Raising a lower bound a few operators at a time: 7 electrons in 6 orbitals of CH₃NH···CH₃···SCH₃ with C1 1.51 Å from N and 3.99 Å from S

The reacting complex CH₃NH···CH₃···SCH₃, with C1 1.51 Å from N and 3.99 Å from S, in a straight line. Bond lengths in Å: S–C12 1.82. We keep 7 electrons in 6 localized ROHF/6-31G orbitals of the doublet, and freeze the other 44. Filled in the mean field: 1 = σ(S–C12), 2 = σ(C1–N), 3 = p(S). Half filled: 4 = p′(S). Empty: 5 = σ*(S–C12), 6 = σ*(C1–N).

Let a_p and b_p remove an up and a down electron from orbital p, and E_pq = a_p†a_q + b_p†b_q. Then H = Σ h_pq E_pq + ½ Σ (pq|rs) (E_pq E_rs − δ_qr E_ps) is defined by these rounded integrals, with h_pq = h_qp and (pq|rs) = (qp|rs) = (rs|pq). Any others are set to zero. That can drop small repulsion integrals, apart from their mean field, which we add to h. With that and the rounding, this H is only a model of the active space. Energies are in millihartree.
h11 = −2599, h22 = −2005, h33 = −2221, h44 = −2207, h55 = −1858, h66 = −1145, h13 = 7, h15 = −183, h26 = −9, h36 = 17, h56 = −2
(11|11) = 576, (11|22) = 106, (11|33) = 383, (11|44) = 384, (11|55) = 510, (11|66) = 112, (22|22) = 707, (22|33) = 114, (22|44) = 109, (22|55) = 105, (22|66) = 645, (33|33) = 470, (33|44) = 417, (33|55) = 365, (33|66) = 121, (44|44) = 470, (44|55) = 368, (44|66) = 115, (55|55) = 498, (55|66) = 110, (66|66) = 641
(13|13) = 24, (14|14) = 22, (15|15) = 131, (26|26) = 171, (34|34) = 26, (35|35) = 18, (45|45) = 19
(11|15) = −32, (11|26) = 11, (11|36) = −6, (22|13) = −3, (22|15) = 4, (22|23) = −3, (22|26) = −54, (22|36) = 6, (33|15) = 79, (33|26) = 14, (33|36) = −8, (44|15) = 78, (44|26) = 12, (44|36) = −7, (55|15) = −47, (55|26) = 11, (55|36) = −6, (66|13) = −4, (66|15) = 5, (66|23) = −3, (66|26) = −24, (66|36) = 6
(13|35) = 19, (14|45) = 19, (15|36) = −2, (23|26) = 2

E₀ is the lowest energy of this finite-basis H for 7 electrons with total spin 1/2. ⟨H⟩ is linear in the moments γ_pq = ⟨E_pq⟩ and Γ(pq|rs) = ⟨E_pq E_rs⟩ − δ_qr γ_ps, the spin-free one- and two-electron reduced density matrices (RDMs). As H is real, we can take the state to be real, with γ_pq = γ_qp and Γ(pq|rs) = Γ(rs|pq) = Γ(qp|sr). Minimizing ⟨H⟩ over all values of the moments that meet a chosen set of necessary conditions is a semidefinite program, and gives a lower bound (the variational 2-RDM method, or bootstrap).

Our operators are the excitations E_pq, the triplet excitations M_pq = √6 b_p†a_q, the singlet pairs S_pq = b_q a_p + b_p a_q, the triplet pairs T_pq = √6 a_q a_p, the hole pairs S† and T†, and c_p = √2 a_p and c†. The square roots only clear fractions. Averaging a state over all directions of its spin leaves γ and Γ unchanged, so we always do so, for trial states too. Then γ and Γ determine the averages of our operators' products. Normal ordering gives
⟨E_pq†E_rs⟩ = δ_pr γ_qs + Γ(qp|rs)
⟨M_pq†M_rs⟩ = 3δ_pr γ_qs − Γ(qp|rs) − 2Γ(qs|rp)
⟨S_pq†S_rs⟩ = Γ(pr|qs) + Γ(ps|qr)
⟨T_pq†T_rs⟩ = Γ(pr|qs) − Γ(ps|qr)

The N-representability conditions that we impose are:
- Sum rules, two for the number of electrons and one for the total spin: Σ γ_pp = 7, Σ_r Γ(pq|rr) = 6γ_pq and Σ Γ(pq|qp) = −12.
- Box bounds: 0 ≤ γ_pp ≤ 2, 0 ≤ Γ(pp|qq) ≤ 4, and any other γ is within ±1 and Γ within ±2.
- ⟨A†A⟩ ≥ 0 for each single operator A above.
- The square O†O has ⟨O†O⟩ ≥ 0 for every real combination O of the operators in a chosen basis, so that their moment matrix ⟨A†B⟩ is positive semidefinite. It has a block for each type of operator, and the constant 1 counts as type E. Complete blocks give the P (S, T), Q (S†, T†) and G (E, M) conditions.

This H is small enough to diagonalize, so we do that first. To make a trial state, we take the main kets of the exact lowest state, and optimize and round their amplitudes. This trial state, which we don't normalize, gives an upper bound. In its kets, pq creates the singlet pair a_p†b_q† + a_q†b_p†, pp creates a_p†b_p†, and a lone p creates a_p†.
ψ = 100|11 22 33 4⟩ − 10|11 33 66 4⟩ − 10|22 33 55 4⟩ + 4|22 33 45 1⟩ − 2|11 22 55 4⟩ + 2|15 22 33 4⟩ + |33 55 66 4⟩
Its energy is U ≈ −9999.169, and its correlation energy, counted from its first ket, is 31. The orbitals hold 1.98, 1.98, 2.00, 1.00, 0.02 and 0.02 electrons. By the gap we mean U minus the lower bound, and by a gain or loss a rise or fall of the lower bound. We also solve with complete blocks beforehand, and use that bound and E₀ to judge our progress and decide when to stop.

We start from 36 operators, and add 15 by a quick search that, after each solve, takes the candidate with the highest estimated gain per operator. That gives this basis:
Complete blocks: S†, T†
Block E: 1, E15, E22, E44, E51, E55, E66
Block M: M15, M51, M55
Block S: S22, S25, S26, S36, S66
The bound is then −10010.05.

At each step we look for single operators or small groups that would rule out the current minimizer, and shortlist them, mainly by cheap estimates that use ψ. We try each candidate by solving again, and keep the one that raises the bound most per operator. Those that we show or work through are picked afterwards: the winner, and a sample that favours large gains and violations. Choices are made before rounding, and ties or very near ties are broken arbitrarily. Gains, losses and computed bounds follow from the rounded gaps, so a very small gain or loss shows as zero. Moments, matrix entries, weights and other diagnostics are each rounded from unrounded values, so they can disagree in the last digits, or show as zero when small. Numbers are computed in floating point unless they are called proved. Proved bounds are rounded outwards, and the windows between them come from the printed numbers, as do percentages. By the minimizer we mean the optimal moments, taken near their analytic centre if they aren't unique.

The dual solution is a certificate: it writes ⟨H⟩ as the bound plus nonnegative terms, such as weighted squares. A term's slack is its value in ψ, so the slacks add up to the gap and show where the bound, or ψ, falls short. In a tight certificate, an operator's square can therefore have a large weight only if the operator nearly annihilates ψ. A certificate's split into squares isn't unique, so squares that we quote in different places can come from different splits. If a square averages to −v at the minimizer, forcing it up to zero should raise the bound by about kv²/2, where k is its stiffness. A new operator often gains more than that, since it allows other squares too. One extra solve gives the stiffness of every square: 1/k = gᵀ(∇²Φ)⁻¹g, where g is the gradient of that average with respect to the independent moments, and Φ = −μ Σ log det is the interior-point solver's barrier, summed over the blocks and scalar inequalities, at the central path's point with μ = gap/200.

Step 1. The gap is 10.88. We try 29 candidates, and show 11.
Slack in each block or other part of the certificate, leaving out any that rounds to zero: single operators 0.6, E 1.5, M 0.7, S 0.1, S† 4.9, T† 3.1.
(a) The minimizer has Γ(22|55) = 0.072 (0.045 in ψ) and Γ(55|66) = 0.020 (0.000 in ψ). For A = E55, B = E11, C = E22 and D = E66,
⟨A†A⟩ = γ55 + Γ(55|55) = 0.051
⟨A†B⟩ = Γ(11|55) = 0.000, ⟨B†B⟩ = γ11 + Γ(11|11) = 3.917
⟨A†C⟩ = Γ(22|55) = 0.072, ⟨B†C⟩ = Γ(11|22) = 3.889, ⟨C†C⟩ = γ22 + Γ(22|22) = 3.959
⟨A†D⟩ = Γ(55|66) = 0.020, ⟨B†D⟩ = Γ(11|66) = 0.041, ⟨C†D⟩ = Γ(22|66) = 0.002, ⟨D†D⟩ = γ66 + Γ(66|66) = 0.041
So O = A + 0.8B − 0.8C − 0.8D has ⟨O†O⟩ = −0.057, against 0.0032 in ψ.
Adding E11 would give the enlarged matrix the lowest eigenvalue −0.022, whose eigenvector's square has stiffness 8100, which suggests a gain of 2.0. It gains 1.93.
(b) The minimizer has Γ(55|56) = 1.37 (0.00 in ψ; coefficient 0 in ⟨H⟩), Γ(55|55) = 0.01, Γ(55|66) = 0.02 and Γ(56|65) = −0.02. For O = S55 − S56,
⟨O†O⟩ = 2Γ(55|55) + [Γ(55|66) + Γ(56|65)] − 4Γ(55|56) = 0.02 + 0.00 − 5.48 = −5.46, against 0.04 in ψ.
Adding S55 and S56 would give eigenvalue −2.8 and stiffness 0.058, so we expect 0.23. They gain 0.25, and separately they gain 0.15 and 0.08.
(c) The minimizer has γ55 = 0.04, γ56 = 0.01 and γ66 = 0.02. For O = M55 + M56,
⟨O†O⟩ = [3γ55 − 3Γ(55|55)] + [3γ66 − 2Γ(55|66) − Γ(56|65)] + 2[3γ56 − 3Γ(55|56)] = 0.09 + 0.04 − 8.16 = −8.03, against 0.07 in ψ.
Adding M56 would give eigenvalue −4.1 and stiffness 0.028, so we expect 0.24. It gains 0.17.
Gains from other candidates: E23 → 0.09; E33 → 1.93; E61 → 0.11; M35 → 0.74; M36 → 0.20; M44 → 1.48; M65 → 0.12; T16 and T36 → 0.39.
We keep E11, which counts the electrons in σ(S–C12). The sum E11 + E55 counts the electrons in σ(S–C12) and σ*(S–C12) together, and that number fluctuates much less than its parts: its variance is 0.0016 in ψ, against 0.041 for E11 alone. The new certificate has E11 in the square of E66 + 0.93 E22 − 0.41 E55 − 0.25 E11 − 1.37 + …, with weight 217.

Step 2. The gap is 8.95. We try 29 candidates.
Terms with most slack, taking at most one from each block: the square of S14† + 0.22 S45† with weight 69 has 2.3; the square of T14† + 0.08 T45† + … with weight 45 has 1.8.
The off-diagonal moments that lower the minimizer's energy most, relative to ψ, are Γ(15|15) = −0.24 (−0.20 in ψ; coefficient 131 in ⟨H⟩, counting every term with this moment), Γ(15|33) = −0.032 (0.000 in ψ; coefficient 158 in ⟨H⟩) and Γ(14|45) = −0.19 (−0.06 in ψ; coefficient 38 in ⟨H⟩).
As a check, we then solve for each operator not yet in block M, with these gains: M11 → 0.00; M12 → 0.00; M13 → 0.07; M14 → 0.00; M16 → 0.07; M21 → 0.02; M22 → 0.00; M23 → 0.04; M24 → 0.00; M25 → 0.02; M26 → 0.02; M31 → 0.08; M32 → 0.02; M33 → 0.40; M34 → 0.00; M35 → 0.36; M36 → 0.21; M41 → 0.00; M42 → 0.00; M43 → 0.00; M44 → 2.70; M45 → 0.00; M46 → 0.00; M52 → 0.00; M53 → 0.08; M54 → 0.00; M56 → 0.10; M61 → 0.07; M62 → 0.01; M63 → 0.15; M64 → 0.00; M65 → 0.07; M66 → 0.09.
The best of these is also the best of our candidates. We keep M44, which flips the spin in p′(S).

Step 3. The gap is 6.25. We try 31 candidates, and show 11.
Terms with most slack: the square of S44† + 0.59 S33† − 0.51 S15† + 0.34 S11† + … with weight 46 has 1.4; the square of T14† + 0.04 T34† + 0.04 T45† with weight 26 has 0.8.
(a) The minimizer has Γ(55|56) = 1.38 (0.00 in ψ; coefficient 0 in ⟨H⟩). For A = M55, B = M56, C = M65 and D = M35,
⟨A†A⟩ = 3γ55 − 3Γ(55|55) = 0.00
⟨A†B⟩ = 3γ56 − 3Γ(55|56) = −4.13, ⟨B†B⟩ = 3γ66 − 2Γ(55|66) − Γ(56|65) = 0.05
⟨A†C⟩ = −3Γ(55|56) = −4.14, ⟨B†C⟩ = −3Γ(56|56) = −0.58, ⟨C†C⟩ = 3γ55 − 2Γ(55|66) − Γ(56|65) = 0.08
⟨A†D⟩ = −3Γ(35|55) = 1.57, ⟨B†D⟩ = −3Γ(35|65) = 2.05, ⟨C†D⟩ = −Γ(35|56) − 2Γ(36|55) = 0.98, ⟨D†D⟩ = 3γ55 − 2Γ(33|55) − Γ(35|53) = 0.06
So O = A + 0.8B + 0.7C − 0.5D has ⟨O†O⟩ = −17, against 0.1 in ψ.
Adding M35, M56 and M65 would give eigenvalue −7.1 and stiffness 0.014, so we expect 0.35. They gain 1.65, and separately they gain 0.88, 0.21 and 0.24.
(b) The minimizer has Γ(13|35) = −0.134 (0.00 in ψ; coefficient 38 in ⟨H⟩), γ33 = 1.52 (2.00 in ψ), γ11 = 1.97, γ55 = 0.032, Γ(11|55) = 0.006, Γ(15|15) = −0.235, Γ(15|33) = −0.024, Γ(15|51) = −0.003 and Γ(33|33) = 1.04. For O = M15 − 0.2 M33 − 0.1 M51,
⟨O†O⟩ = [3γ55 − 2Γ(11|55) − Γ(15|51)] + 0.04[3γ33 − 3Γ(33|33)] + 0.01[3γ11 − 2Γ(11|55) − Γ(15|51)] + 0.36[2Γ(13|35) + Γ(15|33)] + 0.6Γ(15|15) = 0.087 + 0.058 + 0.059 − 0.105 − 0.141 = −0.042, against 0.0047 in ψ.
Adding M33 would give eigenvalue −0.045 and stiffness 1800, so we expect 1.8. It gains 2.02.
Gains from other candidates: E13 → 1.07; E23 → 0.12; E31 → 1.01; E62 → 0.33; M16 → 0.15; M56 → 0.21; M65 → 0.24; S35 → 0.18; T16 and T35 → 0.49.
We keep M33, which flips the spin in p(S). The new certificate has M33 in the square of M15 + 0.32 M55 − 0.1 M51 − 0.06 M33 + …, with weight 166, and its cross terms with M33 supply all of the coefficient 38 of Γ(13|35) in ⟨H⟩.

Step 4. The gap is 4.23. We try 31 candidates, and show 12.
Slack by part: single operators 0.19, E 0.15, M 0.32, S 0.06, S† 1.92, T† 1.59.
Terms with most slack: the square of S44† + 0.6 S33† − 0.26 S15† + 0.22 S11† + … with weight 53 has 1.2; the square of T13† + 0.24 T16† + 0.15 T35† − 0.09 T56† + … with weight 10 has 0.6; the square of M15 + 0.34 M55 − 0.1 M51 − 0.06 M33 + … with weight 155 has 0.28.
(a) The minimizer has Γ(26|55) = 0.20 (0.00 in ψ; coefficient 22 in ⟨H⟩), γ55 = 0.03, γ66 = 0.02, Γ(26|62) = 0.00 and Γ(55|55) = 0.03. For O = E26 − 0.9 E55,
⟨O†O⟩ = [γ66 + Γ(26|62)] + 0.81[γ55 + Γ(55|55)] − 1.8Γ(26|55) = 0.02 + 0.05 − 0.36 = −0.29, against 0.055 in ψ.
Adding E26 would give eigenvalue −0.21 and stiffness 23, so we expect 0.51. It gains 0.36.
(b) The minimizer has Γ(55|56) = 1.20 (0.00 in ψ; coefficient 0 in ⟨H⟩), γ56 = 0.01, Γ(55|66) = 0.01 and Γ(56|65) = −0.01. For O = M55 + M56,
⟨O†O⟩ = [3γ55 − 3Γ(55|55)] + [3γ66 − 2Γ(55|66) − Γ(56|65)] + 2[3γ56 − 3Γ(55|56)] = 0.00 + 0.05 − 7.14 = −7.09, against 0.07 in ψ.
Adding M56 would give eigenvalue −3.9 and stiffness 0.010, so we expect 0.08. It gains 0.08.
(c) The minimizer has Γ(15|36) = 0.27 (0.00 in ψ; coefficient −4 in ⟨H⟩), γ11 = 1.97, γ33 = 1.89, γ55 = 0.027, Γ(15|15) = −0.21, Γ(15|51) = −0.002, Γ(15|63) = 0.09 and Γ(36|63) = 0.01. For O = E15 + 0.1 E51 − 0.1 E63,
⟨O†O⟩ = [γ55 + Γ(15|51)] + 0.01[γ11 + Γ(15|51)] + 0.01[γ33 + Γ(36|63)] + 0.2Γ(15|15) − 0.2Γ(15|36) − 0.02Γ(15|63) = 0.025 + 0.020 + 0.019 − 0.042 − 0.054 − 0.002 = −0.034, against 0.020 in ψ.
Adding E63 would give eigenvalue −0.048 and stiffness 340, so we expect 0.39. It gains 0.92.
Gains from other candidates: E23 → 0.07; E31 → 0.37; E45 and E46 → 0.00; E65 → 0.05; M35 → 0.34; M56 and M65 → 0.10; M65 → 0.05; S55 and S56 → 0.07; T15 and T35 → 0.19.
We keep E63, which moves an electron from p(S) to σ*(C1–N). The new certificate has E63 in the square of E15 − 0.33 E55 − 0.03 E63 + 0.75 + …, with weight 59, and its cross terms with E63 supply all of the coefficient −4 of Γ(15|36) in ⟨H⟩.

Step 5. The gap is 3.31. We try 29 candidates, and show 10.
(a) The minimizer has Γ(15|63) = 0.074 (0.00 in ψ; coefficient −4 in ⟨H⟩), Γ(13|65) = −0.038 (0.00 in ψ; coefficient 0 in ⟨H⟩), Γ(11|66) = 0.04, Γ(16|61) = −0.02, Γ(33|55) = 0.05 and Γ(35|53) = −0.03. For O = T16 + T35,
⟨O†O⟩ = [Γ(11|66) − Γ(16|61)] + [Γ(33|55) − Γ(35|53)] + 2[Γ(13|65) − Γ(15|63)] = 0.060 + 0.080 − 0.224 = −0.084, against 0.12 in ψ.
Adding T16 and T35 would give eigenvalue −0.046 and stiffness 54, so we expect 0.06. They gain 0.05.
(b) The minimizer has Γ(26|55) = 0.19 (0.00 in ψ; coefficient 22 in ⟨H⟩), γ55 = 0.03, γ66 = 0.02, Γ(26|62) = 0.00 and Γ(55|55) = 0.03. For O = E26 − 0.9 E55,
⟨O†O⟩ = [γ66 + Γ(26|62)] + 0.81[γ55 + Γ(55|55)] − 1.8Γ(26|55) = 0.02 + 0.05 − 0.34 = −0.27, against 0.055 in ψ.
Adding E26 would give eigenvalue −0.21 and stiffness 22, so we expect 0.49. It gains 0.31.
(c) The minimizer has Γ(55|56) = −0.50 (0.00 in ψ; coefficient 0 in ⟨H⟩), Γ(55|66) = 0.01 and Γ(56|65) = −0.01. For O = M55 − M65,
⟨O†O⟩ = [3γ55 − 3Γ(55|55)] + [3γ55 − 2Γ(55|66) − Γ(56|65)] + 6Γ(55|56) = 0.00 + 0.08 − 3.00 = −2.92, against 0.08 in ψ.
Adding M65 would give eigenvalue −1.7 and stiffness 0.0055, so we expect 0.01. It gains 0.04.
Gains from other candidates: E36 → 0.26; M25 → 0.00; M35 → 0.22; M56 → 0.05; S35 → 0.04; S55 → 0.03; T15 and T35 → 0.09.
We keep E26, which moves an electron from σ*(C1–N) to σ(C1–N). Since E26 takes an electron from the nearly empty σ*(C1–N), it nearly annihilates ψ, and its square averages to only 0.020 there. The new certificate has E26 in the square of E55 − 0.93 E26 − 0.92 E66 − 1.2 + …, with weight 2.5.

Step 6. The gap is 3.00. We try 29 candidates, and show 9.
Terms with most slack: the square of S44† + 0.61 S33† + 0.22 S11† − 0.21 S15† + … with weight 53 has 1.2; the square of M15 + 0.35 M55 − 0.1 M51 − 0.06 M33 + … with weight 145 has 0.30.
add | lowest eigenvector of the enlarged matrix | eigenvalue −v | eigenvector's square in ψ | k | kv²/2 | gain
E13 | 0.7 E13 − 0.5 E66 + 0.4 E55 − 0.3 E22 + … | −0.041 | 0.016 | 200 | 0.17 | 0.22
E25 | 0.7 E25 + 0.5 E55 − 0.4 E66 − 0.2 E22 + … | −0.10 | 0.010 | 4.5 | 0.02 | 0.03
E31 | 0.6 E66 − 0.5 E31 − 0.4 E55 + 0.3 E22 + … | −0.025 | 0.0059 | 460 | 0.14 | 0.22
E36 | 0.7 E15 − 0.6 E36 − 0.2 E55 + 0.1 E44 + … | −0.063 | 0.0029 | 120 | 0.24 | 0.25
M35 | 0.7 M35 − 0.7 M55 − 0.1 M15 + 0.04 M33 + … | −0.45 | 0.005 | 0.23 | 0.02 | 0.19
M56 | 0.7 M56 + 0.6 M55 + 0.3 M44 − 0.1 M15 + … | −2.5 | 0.24 | 0.0048 | 0.02 | 0.04
M65 | 0.7 M65 + 0.6 M55 + 0.3 M44 + 0.04 M15 + … | −2.5 | 0.26 | 0.0046 | 0.01 | 0.02
S55 | 0.7 S55 + 0.6 S36 + 0.3 S66 + 0.2 S25 + … | −0.53 | 0.029 | 0.049 | 0.01 | 0.04
T15, T35 | 0.9 T15 + 0.5 T35 | −0.031 | 0.023 | 120 | 0.06 | 0.08
We keep E36, which moves an electron from σ*(C1–N) to p(S). Since E36 puts an electron into the nearly full p(S), it nearly annihilates ψ, and its square averages to about 0 there. The new certificate has E36 in the square of E66 + 0.97 E22 + 0.74 E15 − 0.07 E36 + …, with weight 35, and its cross terms with E36 supply −3.6 of the coefficient −4 of Γ(15|63) in ⟨H⟩.

Step 7. The gap is 2.749. We try 31 candidates, and show 12.
(a) The minimizer has Γ(26|44) = 0.030 (0.000 in ψ; coefficient 24 in ⟨H⟩) and Γ(11|44) = 2.03 (1.98 in ψ). For A = E26, B = E44, C = E11 and D = E62,
⟨A†A⟩ = γ66 + Γ(26|62) = 0.0196
⟨A†B⟩ = Γ(26|44) = 0.030, ⟨B†B⟩ = γ44 + Γ(44|44) = 1.097
⟨A†C⟩ = Γ(11|26) = 0.014, ⟨B†C⟩ = Γ(11|44) = 2.034, ⟨C†C⟩ = γ11 + Γ(11|11) = 3.95
⟨A†D⟩ = Γ(26|26) = −0.197, ⟨B†D⟩ = Γ(26|44) = 0.03, ⟨C†D⟩ = Γ(11|26) = 0.01, ⟨D†D⟩ = γ22 + Γ(26|62) = 1.98
So O = A − 0.4B + 0.2C + 0.1D has ⟨O†O⟩ = −0.012, against 0.0017 in ψ.
Adding E62 would give eigenvalue −0.016 and stiffness 300, so we expect 0.038. It gains 0.149.
(b) The minimizer has Γ(13|55) = −0.029 (0.000 in ψ; coefficient 0 in ⟨H⟩) and γ33 = 1.969 (1.999 in ψ). For A = E13, B = E55 and C = E66,
⟨A†A⟩ = γ33 + Γ(13|31) = 0.023
⟨A†B⟩ = Γ(13|55) = −0.029, ⟨B†B⟩ = γ55 + Γ(55|55) = 0.049
⟨A†C⟩ = Γ(13|66) = 0.018, ⟨B†C⟩ = Γ(55|66) = 0.012, ⟨C†C⟩ = γ66 + Γ(66|66) = 0.039
So O = A + 0.7B − 0.6C has ⟨O†O⟩ = −0.011, against 0.057 in ψ.
Adding E13 would give eigenvalue −0.026 and stiffness 290, so we expect 0.10. It gains 0.134.
Gains from other candidates: E16 → 0.002; E31 → 0.135; E61 → 0.002; M11 → 0.126; M35 → 0.116; M56 → 0.002; M65 → 0.001; S55 → 0.016; T15 and T35 → 0.041; T15, T36 and T56 → 0.002.
We keep E62, which moves an electron from σ(C1–N) to σ*(C1–N). To see why E26 and E62 go together, note that E26|11 33 66 4⟩ = E62|11 22 33 4⟩. These kets have amplitudes −10 and 100 in ψ, so they cancel in E26 + 0.1 E62. Its square averages to 0.00005 in ψ, against 0.020 for E26 alone. The new certificate has E62 in the square of E26 + 0.14 E66 + 0.1 E62 − 0.2 + …, with weight 143, and its cross terms with E62 supply 28 of the coefficient 171 of Γ(26|26) in ⟨H⟩.

Step 8. The gap is 2.600. We try 30 candidates.
As a check, we then solve for each operator not yet in block M, with these gains: M11 → 0.122; M12 → 0.000; M13 → 0.002; M14 → 0.000; M16 → 0.000; M21 → 0.000; M22 → 0.004; M23 → 0.000; M24 → 0.000; M25 → 0.000; M26 → 0.000; M31 → 0.000; M32 → 0.000; M34 → 0.000; M35 → 0.077; M36 → 0.000; M41 → 0.000; M42 → 0.000; M43 → 0.000; M45 → 0.000; M46 → 0.000; M52 → 0.000; M53 → 0.005; M54 → 0.000; M56 → 0.001; M61 → 0.000; M62 → 0.000; M63 → 0.004; M64 → 0.000; M65 → 0.001; M66 → 0.007.
The best of these is also the best of our candidates. We keep M11, which flips the spin in σ(S–C12).

Step 9. The gap is 2.478. We try 29 candidates, and show 9.
(a) The minimizer has Γ(13|55) = −0.020 (0.000 in ψ; coefficient 0 in ⟨H⟩) and Γ(11|22) = 3.938 (3.917 in ψ). For A = E31, B = E11, C = E22 and D = E55,
⟨A†A⟩ = γ11 + Γ(13|31) = 0.0150
⟨A†B⟩ = Γ(11|13) = −0.0087, ⟨B†B⟩ = γ11 + Γ(11|11) = 3.953
⟨A†C⟩ = Γ(13|22) = 0.0043, ⟨B†C⟩ = Γ(11|22) = 3.9376, ⟨C†C⟩ = γ22 + Γ(22|22) = 3.961
⟨A†D⟩ = Γ(13|55) = −0.0200, ⟨B†D⟩ = Γ(11|55) = 0.0046, ⟨C†D⟩ = Γ(22|55) = 0.0271, ⟨D†D⟩ = γ55 + Γ(55|55) = 0.049
So O = A + 0.6B − 0.6C + 0.6D has ⟨O†O⟩ = −0.0092, against 0.016 in ψ.
Adding E31 would give eigenvalue −0.014 and stiffness 700, so we expect 0.069. It gains 0.090.
(b) The minimizer has Γ(55|56) = −1.14 (0.00 in ψ; coefficient 0 in ⟨H⟩), γ55 = 0.02, γ56 = 0.01, γ66 = 0.02, Γ(55|55) = 0.02, Γ(55|66) = 0.02 and Γ(56|65) = −0.02. For O = M55 − M56,
⟨O†O⟩ = [3γ55 − 3Γ(55|55)] + [3γ66 − 2Γ(55|66) − Γ(56|65)] − 2[3γ56 − 3Γ(55|56)] = 0.00 + 0.04 − 6.90 = −6.86, against 0.07 in ψ.
Adding M56 would give eigenvalue −3.7 and stiffness 0.0032, so we expect 0.022. It gains 0.001. The new minimizer satisfies this square mainly by moving Γ(55|56) from −1.14 to 0.01.
(c) The minimizer has Γ(22|56) = 0.011 (0.000 in ψ; coefficient 0 in ⟨H⟩), Γ(25|62) = −0.008 (0.000 in ψ; coefficient 0 in ⟨H⟩), Γ(25|52) = 0.002 (−0.023 in ψ; coefficient 0 in ⟨H⟩), Γ(22|55) = 0.027, Γ(22|66) = 0.000 and Γ(26|62) = 0.000. For O = T26 − 0.5 T25,
⟨O†O⟩ = [Γ(22|66) − Γ(26|62)] + 0.25[Γ(22|55) − Γ(25|52)] − [Γ(22|56) − Γ(25|62)] = 0.0000 + 0.0063 − 0.0190 = −0.0127, against 0.017 in ψ.
Adding T25 and T26 would give eigenvalue −0.010 and stiffness 210, so we expect 0.011. They gain 0.006.
Gains from other candidates: E13 → 0.087; M22 → 0.005; M31 → 0.046; M45 and M46 → 0.000; M65 → 0.001; S56 → 0.001.
We keep E31, which moves an electron from σ(S–C12) to p(S).

Step 10. The gap is 2.388. We try 42 candidates, and show 5.
Gains from some candidates: E16 → 0.001; M22 → 0.014; M65 → 0.001; S56 → 0.003; T25 and T26 → 0.016.
A larger group can help where its members can't. So when progress is slow, we may also add many of a block's operators at once, and repeatedly drop those that the certificate needs least. Of the groups along the way that are small enough for one step (never over 14) and keep over 15% of the gain that the pruning starts with, we take the one that gains most per operator. Blocks that are hardly violated or lack fewer than four operators are left out. A dash means that the operators added gain too little to be worth pruning, or that pruning left no such group.
block | lowest eigenvalue if complete | missing operators | gain from all | group left by pruning | its gain | per operator
E | −3.2 | 24 | 0.321 | E14, E41, E45, E54 | 0.251 | 0.063
M | −5.6 | 30 | 0.203 | M26, M62 | 0.094 | 0.047
S | −2.8 | 16 | 0.917 | S11, S44, S55 | 0.720 | 0.240
T | −0.50 | 15 | 0.022 | – | – | –
We keep S11, S44 and S55.

With 12 operators added, the bound is −10000.837 and the gap is 1.668. We stop here, because little is left to gain in this way.

To judge what completing one block would gain, we can add up kv²/2 over the negative eigenvectors that it would have at the last minimizer:
block | lowest eigenvalue | Σ kv²/2 | gain
E | −1.1 | 0.024 | 0.151
M | −3.1 | 0.029 | 0.175
S | −1.3 | 0.014 | 0.197
T | −0.18 | 0.007 | 0.030
Completing every block, which gives all of P, Q and G, would leave a gap of 1.308. Adding the T1 and T2 conditions as well, ⟨O†O + OO†⟩ ≥ 0 for every cubic O, would leave 0.137.

To see which of the first 9 choices still matter, we take each out of the final basis in turn:
operators | gain when added | loss if removed now
E11 | 1.93 | 2.00
M44 | 2.70 | 5.16
M33 | 2.02 | 0.968
E63 | 0.92 | 0.656
E26 | 0.31 | 0.199
E36 | 0.25 | 0.237
E62 | 0.149 | 0.122
M11 | 0.122 | 0.122
E31 | 0.090 | 0.149

A cheaper search takes the candidate with the highest score per operator at each step, without trying the others. Let −v be the lowest eigenvalue that the candidate's block would have at the minimizer, and s the average in ψ of that eigenvector's square. To offset the factors √6, we divide the violations in blocks M, T and T† by 3 before comparing them. From the same start, each score picks up to 12 operators, and stops sooner if it finds no candidate that fits. These are its picks, and the gap after each:
By the violation v: E56 → 10.64; S55 → 10.61; E36 → 9.95; E45 and E46 → 9.95; M36 → 9.77; S35 → 9.70; E26 → 9.50; S56 → 9.48; S44 → 9.18; S11 → 7.64; E41 → 6.76.
By the relative violation v/(v + s): M36 → 10.68; M35 → 9.98; M66 → 9.90; S56 → 9.90; M16 → 9.85; S55 → 9.81; S35 → 9.77; E36 → 9.37; S15 → 9.09; M33 → 9.03; M31 → 9.02; E26 → 8.76.
By their product v²/(v + s): E56 → 10.64; S55 → 10.61; E36 → 9.95; E45 and E46 → 9.95; M36 → 9.77; S35 → 9.70; E26 → 9.50; S56 → 9.48; S44 → 9.18; S11 → 7.64; E41 → 6.76.
By the estimate kv²/2, capped at gap × v/(v + s): E11 → 8.95; M44 → 6.25; M33 → 4.23; E26 → 3.87; E13 → 3.50; E63 → 2.783; E36 → 2.615; M11 → 2.483; E45 and E54 → 2.394; E41 → 2.325; E14 → 2.247.
The search above, which also added many operators at once and pruned them, left 1.668 after 12 operators.

The sum-of-squares certificate for the conditions that we chose, rounded to rational numbers and verified in exact arithmetic, proves E₀ ≥ −10000.838. These are some of its main squares:
weight | operator | slack
237 | S66 − 0.14 S26 + 0.1 S22 + 0.03 S36 | 0.03
195 | E66 + 0.98 E22 − 0.46 E11 − 1.02 + … | 0.08
187 | M15 + 0.28 M55 + 0.21 M11 − 0.1 M51 + … | 0.41
141 | E26 + 0.1 E62 + 0.09 E11 − 0.14 + … | 0.04
122 | S22† − 0.38 S26† + 0.1 S66† + … | 0.02
48 | E15 + 0.1 E51 − 0.05 E55 + 0.2 + … | 0.11
Note that S66|11 33 66 4⟩ = S22|11 22 33 4⟩. These kets have amplitudes −10 and 100 in ψ, so they cancel in S66 + 0.1 S22. Its square averages to 0.00011 in ψ, against 0.039 for S66 alone.

With the trial state, we have proved −10000.838 ≤ E₀ ≤ −9999.168, a window of 1.670, or 5.4% of ψ's correlation energy. Our earlier diagonalization gave E₀ ≈ −9999.299, so the lower bound is off by 1.539 and the upper by 0.131.